Which solvable potential comes closest to the Tietz potential?

In the continuum in three dimensions, H = −½∇² + V(r) in atomic units, with V(r) = −60/(r(1 + 2r)²). With n radial nodes, bound the levels (n = 0, ℓ = 1), (n = 1, ℓ = 0), (n = 0, ℓ = 2) and (n = 1, ℓ = 1) by pointwise comparison with solvable potentials. Errors, in brackets, are relative to the binding energy.

Bounds are rounded outwards (lower ones down, upper ones up). Errors and the gap come from the printed numbers.

Let U be V plus the centrifugal term. If U − W ≥ c everywhere, min–max puts each level above c plus W's level, and U − W ≤ c puts it below. Each c is proved in interval arithmetic, for rounded parameters. Only some of the forms tried are listed. On each side the last is the best, leaving aside any that barely improves on a simpler one. Errors are measured from the middle of the node count's interval.

For n = 0, ℓ = 1, U = −60/(r(1 + 2r)²) + 1/r², and a validated node count gives −258.532 < E < −258.531.
- The Kratzer form, W = ½[s(s − 1)/r² − b/r], has the level ½[−b²/(2n + 2s)²]. With s = 1.68 and b = 82: W = 0.5712/r² − 41/r and U − W ≥ −0.4, tightest at r ≈ 0.048 and ∞. Adding ½[−(82/3.36)²] ≈ −297.8 gives E ≥ −299 (16%).
- The Eckart form, W = ½[s(s − 1)α²/sinh²(αr) − bα coth(αr)], has the level ½[−b²/(2n + 2s)² − α²(n + s)²] if b > 2α(n + s)². With α = 4.5, s = 1.99 and b = 118: W = 19.9472625/sinh²(4.5r) − 265.5 coth(4.5r) and U − W ≥ 220.503, tightest at r ≈ 0.093. Adding ½[−(118/3.98)² − 8.955²] ≈ −479.605 gives E ≥ −259.11 (0.22%).
- Coulomb, with s = 2 and b = 115: W = 1/r² − 57.5/r and U − W ≤ 161.89, tightest at r ≈ 0.070. Adding ½[−(115/4)²] ≈ −413.28 gives E ≤ −251.3 (2.8%).
- Eckart, with α = 3.3, s = 2 and b = 117: W = 10.89/sinh²(3.3r) − 193.05 coth(3.3r) and U − W ≤ 194.58, tightest at r ≈ 0.071. Adding ½[−(117/4)² − 6.6²] ≈ −449.56 gives E ≤ −254.9 (1.4%).
- From above, the search found no gain from moving s away from 2 in the Coulomb form.
The gap is 1.6%. This is how far the two best curves lie from U:
r | 0.026 | 0.048 | 0.082 | 0.13 | 0.19
probability inside r | 2% | 15% | 50% | 86% | 98%
Eckart, below | 2.63 | 0.18 | 0.02 | 0.36 | 2.61
Eckart, above | 20.63 | 2.65 | 0.31 | 4.52 | 9.82

For n = 1, ℓ = 0, U = −60/(r(1 + 2r)²), and a validated node count gives −266.01 < E < −266.00.
- Coulomb, with s = 1 and b = 120: W = −60/r and U − W ≥ 0, tightest at r = ∞. Adding ½[−(120/4)²] ≈ −450.0 gives E ≥ −450 (69%).
- Kratzer, with s = 0.91 and b = 108: W = −0.04095/r² − 54/r and U − W ≥ 0, tightest at r ≈ 0.014 and ∞. Adding ½[−(108/3.82)²] ≈ −399.7 gives E ≥ −400 (50%).
- Eckart, with α = 4.7, s = 1 and b = 120: W = −282 coth(4.7r) and U − W ≥ 226.72, tightest at r ≈ 0.11. Adding ½[−(120/4)² − 9.4²] ≈ −494.18 gives E ≥ −267.5 (0.56%).
- Coulomb, with s = 1 and b = 115: W = −57.5/r and U − W ≤ 161.9, tightest at r ≈ 0.070. Adding ½[−(115/4)²] ≈ −413.3 gives E ≤ −251 (5.6%).
- Eckart, with α = 3.3, s = 1 and b = 118: W = −194.7 coth(3.3r) and U − W ≤ 199.08, tightest at r ≈ 0.055. Adding ½[−(118/4)² − 6.6²] ≈ −456.91 gives E ≤ −257.8 (3.1%).

For n = 0, ℓ = 2, U = −60/(r(1 + 2r)²) + 3/r², and a validated node count gives −47.695 < E < −47.694.
- Eckart, with α = 3.3, s = 2.9 and b = 105: W = 30.00195/sinh²(3.3r) − 173.25 coth(3.3r) and U − W ≥ 161.538, tightest at r ≈ 0.10. Adding ½[−(105/5.8)² − 9.57²] ≈ −209.660 gives E ≥ −48.13 (0.91%).
- Coulomb, with s = 3 and b = 98.7: W = 3/r² − 49.35/r and U − W ≤ 93.97, tightest at r ≈ 0.18. Adding ½[−(98.7/6)²] ≈ −135.30 gives E ≤ −41.3 (13%).
- Eckart, with α = 3, s = 3 and b = 111: W = 27/sinh²(3r) − 166.5 coth(3r) and U − W ≤ 166.62, tightest at r ≈ 0.15 and 6.1. Adding ½[−(111/6)² − 9²] ≈ −211.63 gives E ≤ −45.0 (5.6%).

For n = 1, ℓ = 1, U = −60/(r(1 + 2r)²) + 1/r², and a validated node count gives −56.48 < E < −56.47.
- Eckart, with α = 3.6, s = 1.96 and b = 114: W = 12.192768/sinh²(3.6r) − 205.2 coth(3.6r) and U − W ≥ 184.23, tightest at r ≈ 0.26. Adding ½[−(114/5.92)² − 10.656²] ≈ −242.19 gives E ≥ −58.0 (2.7%).
- Coulomb, with s = 2 and b = 98.6: W = 1/r² − 49.3/r and U − W ≤ 93.69, tightest at r ≈ 0.18. Adding ½[−(98.6/6)²] ≈ −135.03 gives E ≤ −41.3 (27%).
- Eckart, with α = 2.8, s = 2 and b = 110: W = 7.84/sinh²(2.8r) − 154 coth(2.8r) and U − W ≤ 154.01, tightest at r ≈ 0.15 and ∞. Adding ½[−(110/6)² − 8.4²] ≈ −203.34 gives E ≤ −49.3 (13%).

By these comparisons, the step from (n = 1, ℓ = 0) up to (n = 0, ℓ = 1) is between −2 and 13, which leaves their order open.